The anatomy of a DQG certificate for FNP with N–F at 2 Å, (13e, 10o)

The model geometry is Cs, with these bond lengths in Å: N–F 1.37; P–N 1.57. Angle: P–N–F 123°. From there N–F is set to 2 Å, the pieces moving rigidly. H is the Coulomb Hamiltonian of 13 electrons in the 10 natural orbitals of a ²A′ CASSCF/cc-pVDZ solution, with 9 inner orbitals (8 a′, 1 a″) kept full. This finite model is defined by its integrals in double precision, and its lower bounds say nothing about the continuum.

Orbitals (Cs labels; main atomic weights):
1 (a″): F 2pπ
2 (a′): mainly s; P 3s 62%, N 2s 31%
3 (a′): mixed; N 2s 52%, P 3s 21%
4 (a′): σ(P–N); N 2p 63%, P 3p 33%
5 (a″): π(P–N); N 2p 53%, P 3p 46%
6 (a′): in-plane π(P–N); N 2p 52%, P 3p 44%
7 (a′): F 2p
8 (a′): in-plane π*(P–N); P 3p 51%, N 2p 47%
9 (a″): π*(P–N); P 3p 53%, N 2p 46%
10 (a′): σ*(P–N); P 3p 47%, N 2p 25%

The determinant Φ with occupations |2222221000⟩ and unpaired spins up lies at −494.4787 hartree. E is H's lowest doublet eigenvalue, in millihartree (mEh) from there, and −E will be called the correlation energy. Which spin and symmetry blocks of the D, Q and G conditions carry the lower bound, and which squares hold its slack?

Energy bounds are rounded outwards (lower ones down, upper ones up). The gaps and percentages that follow come from the printed numbers, except the channels' shares in Φ and Ψ, which are rounded to add up to 100%.

⟨H⟩ is linear in the one- and two-electron density matrices (the moments), so its minimum under conditions that every state obeys is a lower bound, here certified in interval arithmetic. The minimizing moments are called the optimum. With annihilators a, occupations n = a†a and their total N, ⟨B†B⟩ ≥ 0 for any linear combination B of monomials aa (D), a†a† (Q) or a†a (G). The moments are averaged over the doublet (Φ's and Ψ's below, too), and obey the sum rules ⟨S²⟩ = 3/4 and ⟨X(N − 13)⟩ = 0 for X = 1 or a†a. So the 13 electrons form 24 singlet and 54 triplet pairs, and the 7 holes 15/2 and 27/2. The singlet operators are P(p,q) = (a_p↑a_q↓ + a_q↑a_p↓)/√2, P(p,p) = a_p↑a_p↓ and C(p,q) = (a†_p↑a_q↑ + a†_p↓a_q↓)/√2, and the triplets are represented by R(p,q) = a_p↑a_q↑ and M(p,q) = a†_p↑a_q↓. Each condition thus splits into a singlet and a triplet channel, which are matrices with a row for each operator.

Full CI (6,986 ²A′ functions) gives a state Ψ with the leading weights |2222221000⟩ 0.875, |2222111110⟩ 0.026, |2222021020⟩ 0.024, |2222201200⟩ 0.023, |2221121011⟩ 0.0092, |2221211101⟩ 0.0089 and occupations 1.999, 1.994, 1.987, 1.964, 1.900, 1.899, 1.001, 0.111, 0.107, 0.037. Another doublet lies only about 29 mEh higher, so an optimum may resemble a mixture of states more than Ψ. Ψ proves E ≤ −160.4 and is numerically exact, so a lower bound's gap to that is its own slack. DQG gives E ≥ −186.0 in 3.1 s, a gap of 25.6 mEh, or 16% of the correlation energy.

The multipliers found write H − L = Σ w B†B, with L the bound and w ≥ 0 in mEh, up to the sum rules and the spin average. So in Φ the squares add up to −L = 186 mEh. These are the largest, with the leading terms of each normalized B (all such details are uncertified).
block | terms of B that annihilate Φ | its other terms | w | ⟨B†B⟩ in Φ | product
G singlet A′ | 0.59 C(4,10) + 0.41 C(6,8) − 0.40 C(5,9) + … | −0.20 C(9,5) + 0.20 C(8,6) − 0.14 C(1,1) − 0.14 C(7,7) + 0.13 C(10,4) + … | 1246 | 0.096 | 120
Q singlet A′ | 0.74 P†(3,3) − 0.40 P†(2,3) + 0.38 P†(2,2) + … | 0.10 P†(9,9) + 0.10 P†(8,8) + 0.05 P†(10,10) + 0.02 P†(7,10) + … | 719 | 0.023 | 16.5
G singlet A′ | −0.34 C(10,10) − 0.21 C(7,8) − 0.17 C(2,4) + … | 0.54 C(7,7) + 0.44 C(1,1) − 0.25 C(4,4) − 0.14 C(2,2) − 0.13 C(5,5) + … | 878 | 0.0076 | 6.67
G triplet A′ | 0.54 M(10,10) − 0.46 M(4,10) + 0.36 M(4,4) + … | −0.06 M(9,5) + 0.06 M(8,6) + 0.05 M(10,4) − 0.03 M(8,7) + 0.02 M(10,2) + … | 539 | 0.010 | 5.39
That is 80% of the sum.

In Ψ they add up to the gap, and the bound would be exact if every B annihilated Ψ. These are the largest there.
block | terms of B that annihilate Φ | its other terms | w | ⟨B†B⟩ in Ψ | product
G singlet A′ | 0.59 C(4,10) + 0.41 C(6,8) − 0.40 C(5,9) + … | −0.20 C(9,5) + 0.20 C(8,6) − 0.14 C(1,1) − 0.14 C(7,7) + 0.13 C(10,4) + … | 1246 | 0.0022 | 2.74
Q singlet A′ | 0.74 P†(3,3) − 0.40 P†(2,3) + 0.38 P†(2,2) + … | 0.10 P†(9,9) + 0.10 P†(8,8) + 0.05 P†(10,10) + 0.02 P†(7,10) + … | 719 | 0.0022 | 1.58
G singlet A′ | −0.34 C(10,10) − 0.21 C(7,8) − 0.17 C(2,4) + … | 0.54 C(7,7) + 0.44 C(1,1) − 0.25 C(4,4) − 0.14 C(2,2) − 0.13 C(5,5) + … | 878 | 0.0014 | 1.23
G triplet A′ | 0.46 M(6,8) − 0.46 M(4,8) − 0.38 M(6,10) + … | 0.13 M(7,7) − 0.06 M(8,6) + 0.04 M(10,6) + 0.02 M(7,3) + … | 161 | 0.0076 | 1.22
That is 26% of the sum.

Each channel's share of those two sums, over all its squares before rounding, and the bound without it:
channel | rows | in Φ | in Ψ | E ≥ without it | factor on the gap
D singlet | 55 | 3% | 2% | −187.7 | ×1.07
D triplet | 45 | < 1% | < 1% | −186.0 | ×1.00
Q singlet | 55 | 15% | 19% | −260.4 | ×3.91
Q triplet | 45 | < 1% | 8% | −192.4 | ×1.25
G singlet | 100 | 73% | 47% | −1117 | ×37.4
G triplet | 100 | 9% | 24% | −203.1 | ×1.67

Without the G singlet, the optimum violates G, for example on orbitals 5 [π(P–N)], 6 [in-plane π(P–N)], 8 [in-plane π*(P–N)] and 9 [π*(P–N)]. Take B₁ = a†₉↑a₅↑, B₂ = a†₆↑a₈↑ and B₃ = a†₆↓a₈↓.
rounded mean of | Ψ | optimum
B₁†B₁ = n₅↑(1−n₉↑) = n₅↑ − n₅↑n₉↑ | 0.943 | 0.676
B₂†B₂ = (1−n₆↑)n₈↑ = n₈↑ − n₆↑n₈↑ | 0.045 | 0.191
B₃†B₃ = (1−n₆↓)n₈↓ = n₈↓ − n₆↓n₈↓ | 0.045 | 0.191
B₁†B₂ = a†₅↑a₉↑a†₆↑a₈↑ = −a†₅↑a†₆↑a₉↑a₈↑ | 0.050 | 0.393
B₁†B₃ = a†₅↑a₉↑a†₆↓a₈↓ = −a†₅↑a†₆↓a₉↑a₈↓ | 0.096 | 0.388
B₂†B₃ = a†₈↑a₆↑a†₆↓a₈↓ = −a†₆↓a†₈↑a₈↓a₆↑ | 0.013 | −0.026
For B = B₁ − B₂ − B₃, the last column gives ⟨B†B⟩ = 0.676 + 0.191 + 0.191 − 2×0.393 − 2×0.388 − 2×0.026 = −0.556, against 0.767 in Ψ.

Without the Q singlet, the optimum violates Q, for example on orbital 7 [F 2p]. For B = a†₇↑a†₇↓, B†B = (1−n₇↑)(1−n₇↓) = 1 − n₇↑ − n₇↓ + n₇↑n₇↓ has the mean 0.003 in Ψ, but −0.117 in that optimum.

Without the G triplet, the optimum violates G, for example on orbital 3 [mixed]. For B = a†₃↑a₃↓, B†B = (1−n₃↑)n₃↓ = n₃↓ − n₃↑n₃↓ has the mean 0.002 in Ψ, but −0.021 in that optimum.

Without the Q triplet, the optimum violates Q, for example on orbitals 1 [F 2pπ] and 7 [F 2p]. For B = a†₁↑a†₇↑, B†B = (1−n₁↑)(1−n₇↑) = 1 − n₁↑ − n₇↑ + n₁↑n₇↑ has the rounded mean 0.000 in Ψ, but −0.006 in that optimum.

Without the D singlet, the optimum violates D, for example on orbitals 6 [in-plane π(P–N)], 7 [F 2p] and 8 [in-plane π*(P–N)]. Take B₁ = a₆↓a₆↑, B₂ = a₈↓a₈↑ and B₃ = a₇↓a₇↑.
rounded mean of | Ψ | optimum
B₁†B₁ = n₆↑n₆↓ | 0.927 | 0.921
B₂†B₂ = n₈↑n₈↓ | 0.032 | 0.044
B₃†B₃ = n₇↑n₇↓ | 0.004 | 0.016
B₁†B₂ = a†₆↑a†₆↓a₈↓a₈↑ | −0.155 | −0.171
B₁†B₃ = a†₆↑a†₆↓a₇↓a₇↑ | 0.000 | 0.004
B₂†B₃ = a†₈↑a†₈↓a₇↓a₇↑ | 0.000 | −0.023
For B = B₁ + 4B₂ + 4B₃, the last column gives ⟨B†B⟩ = 0.921 + 16×0.044 + 16×0.016 − 8×0.171 + 8×0.004 − 32×0.023 = −0.191, against 0.263 in Ψ.

Dropping a single symmetry block of G gives these lower bounds, and factors on the gap.
symmetry | rows | singlet | triplet
A′ | 58 | −1115 (×37.3) | −202.5 (×1.64)
A″ | 42 | −192.8 (×1.27) | −186.0 (×1.00)